Temple's inequality for the quantum dimer model on a graph of ten sites and 18 bonds

The bonds ⟨ij⟩ are 1–2, 1–3, 2–3, 2–4, 2–5, 3–5, 3–6, 4–5, 4–7, 4–8, 5–6, 5–8, 5–9, 6–9, 7–8, 7–10, 8–9, 8–10. The states are the coverings of all sites by disjoint bonds. Each way of re-pairing two dimers has amplitude −t, and adds v to the energy of the covering that allows it. Enclose the lowest eigenvalue E₀ for
  (a) t = 3; v = −2
  (b) t = 3; v = 2

Bounds on energies and overlaps are rounded outwards (lower ones down, upper ones up). Percentages come from the rounded numbers as printed.

(a) No off-diagonal element is positive, so by Perron–Frobenius some ground state is nonnegative and has every symmetry. The amplitudes are ψ₁ on [1–2 3–5 4–7 6–9 8–10], ψ₂ on [1–2 3–5 4–8 6–9 7–10], ψ₃ on [1–2 3–6 4–5 7–10 8–9], ψ₄ on [1–2 3–6 4–7 5–9 8–10], ψ₅ on [1–2 3–6 4–8 5–9 7–10], ψ₆ on [1–3 2–4 5–6 7–10 8–9], ψ₇ on [1–3 2–4 5–8 6–9 7–10], ψ₈ on [1–3 2–5 4–7 6–9 8–10], ψ₉ on [1–3 2–5 4–8 6–9 7–10]. On the amplitudes, H acts as
  (Hψ)₁ = −6ψ₁ − 3ψ₂ − 3ψ₄ − 3ψ₈
  (Hψ)₂ = −3ψ₁ − 6ψ₂ − 3ψ₅ − 3ψ₉
  (Hψ)₃ = −2ψ₃ − 3ψ₅
  (Hψ)₄ = −3ψ₁ − 4ψ₄ − 3ψ₅
  (Hψ)₅ = −3ψ₂ − 3ψ₃ − 3ψ₄ − 6ψ₅
  (Hψ)₆ = −2ψ₆ − 3ψ₇
  (Hψ)₇ = −3ψ₆ − 4ψ₇ − 3ψ₉
  (Hψ)₈ = −3ψ₁ − 4ψ₈ − 3ψ₉
  (Hψ)₉ = −3ψ₂ − 3ψ₇ − 3ψ₈ − 6ψ₉

Delete row and column 2. What is left maps (4, 1, 3, 3, 1, 2, 3, 3) to (−42, −11, −33, −30, −8, −20, −33, −33), so none of its levels is below the smallest entry-by-entry ratio of the second vector to the first (Barta). By interlacing, the second level of these equations is at least β = −11. Then ⟨(H − E₀)(H − β)⟩ ≥ 0 gives E₀ ≥ ⟨H⟩ − σ²/(β − ⟨H⟩), for a state of variance σ² with ⟨H⟩ < β (Temple), while E₀ ≤ ⟨H⟩.

ψ = (3, 4, 1, 2, 3, 0, 1, 2, 3) has Hψ = (−42, −51, −11, −26, −39, −3, −13, −26, −39), and
  ⟨ψ|ψ⟩ = 9 + 16 + 1 + 4 + 9 + 1 + 4 + 9 = 53
  ⟨ψ|Hψ⟩ = −126 − 204 − 11 − 52 − 117 − 13 − 52 − 117 = −692
  ⟨Hψ|Hψ⟩ = 1764 + 2601 + 121 + 676 + 1521 + 9 + 169 + 676 + 1521 = 9058
So ⟨H⟩ = −692/53 ≤ −13.0566 and σ² = 9058/53 − (692/53)² ≈ 0.4308. In terms of the three sums, Temple's bound is (β⟨ψ|Hψ⟩ − ⟨Hψ|Hψ⟩)/(β⟨ψ|ψ⟩ − ⟨ψ|Hψ⟩), so E₀ ≥ [−11·(−692) − 9058]/[−11·53 + 692] = −1446/109 ≥ −13.2661.

ψ = (13, 15, 3, 8, 11, 1, 4, 8, 12) has Hψ = (−171, −198, −39, −104, −144, −14, −55, −107, −153), and
  ⟨ψ|ψ⟩ = 169 + 225 + 9 + 64 + 121 + 1 + 16 + 64 + 144 = 813
  ⟨ψ|Hψ⟩ = −2223 − 2970 − 117 − 832 − 1584 − 14 − 220 − 856 − 1836 = −10652
  ⟨Hψ|Hψ⟩ = 29241 + 39204 + 1521 + 10816 + 20736 + 196 + 3025 + 11449 + 23409 = 139597
So ⟨H⟩ = −10652/813 ≤ −13.1020 and σ² = 139597/813 − (10652/813)² ≈ 0.0412. Then E₀ ≥ [−11·(−10652) − 139597]/[−11·813 + 10652] ≥ −13.1218. This state's squared overlap with the ground state is at least (β − ⟨H⟩)/(β − E₀) (Eckart), and so by the lower bound at least 0.990.

Hence −13.1218 ≤ E₀ ≤ −13.1020, a gap of 0.28% of the trial energy's depth below the best unsymmetrized configuration (at −6). Numerically (uncertified) E₀ ≈ −13.1058, so the lower bound has 81% of the slack.

(b) Now
  (Hψ)₁ = 6ψ₁ − 3ψ₂ − 3ψ₄ − 3ψ₈
  (Hψ)₂ = −3ψ₁ + 6ψ₂ − 3ψ₅ − 3ψ₉
  (Hψ)₃ = 2ψ₃ − 3ψ₅
  (Hψ)₄ = −3ψ₁ + 4ψ₄ − 3ψ₅
  (Hψ)₅ = −3ψ₂ − 3ψ₃ − 3ψ₄ + 6ψ₅
  (Hψ)₆ = 2ψ₆ − 3ψ₇
  (Hψ)₇ = −3ψ₆ + 4ψ₇ − 3ψ₉
  (Hψ)₈ = −3ψ₁ + 4ψ₈ − 3ψ₉
  (Hψ)₉ = −3ψ₂ − 3ψ₇ − 3ψ₈ + 6ψ₉

Delete row and column 2. What is left maps (3, 2, 3, 2, 5, 5, 4, 4) to (−3, −2, −3, −3, −5, −7, −5, −3), so β = −3/2.

ψ = (3, 3, 2, 3, 3, 1, 2, 3, 3) has Hψ = (−9, −9, −5, −6, −6, −4, −4, −6, −6), and
  ⟨ψ|ψ⟩ = 9 + 9 + 4 + 9 + 9 + 1 + 4 + 9 + 9 = 63
  ⟨ψ|Hψ⟩ = −27 − 27 − 10 − 18 − 18 − 4 − 8 − 18 − 18 = −148
  ⟨Hψ|Hψ⟩ = 81 + 81 + 25 + 36 + 36 + 16 + 16 + 36 + 36 = 363
So ⟨H⟩ = −148/63 ≤ −2.3492 and σ² = 363/63 − (148/63)² ≈ 0.2431. Then E₀ ≥ [−(3/2)·(−148) − 363]/[−(3/2)·63 + 148] = −282/107 ≥ −2.6356.

ψ = (10, 10, 6, 9, 9, 4, 6, 9, 9) has Hψ = (−24, −24, −15, −21, −21, −10, −15, −21, −21), and
  ⟨ψ|ψ⟩ = 100 + 100 + 36 + 81 + 81 + 16 + 36 + 81 + 81 = 612
  ⟨ψ|Hψ⟩ = −240 − 240 − 90 − 189 − 189 − 40 − 90 − 189 − 189 = −1456
  ⟨Hψ|Hψ⟩ = 576 + 576 + 225 + 441 + 441 + 100 + 225 + 441 + 441 = 3466
So ⟨H⟩ = −1456/612 = −364/153 ≤ −2.3790 and σ² = 3466/612 − (1456/612)² ≈ 0.0034. Then E₀ ≥ [−(3/2)·(−1456) − 3466]/[−(3/2)·612 + 1456] = −641/269 ≥ −2.3829. This state's squared overlap with the ground state is at least 0.995.

Hence −2.3829 ≤ E₀ ≤ −2.3790, a gap of 0.089% of the trial energy's depth below the best unsymmetrized configuration (at 2). Numerically E₀ ≈ −2.37989, so the lower bound has 77% of the slack.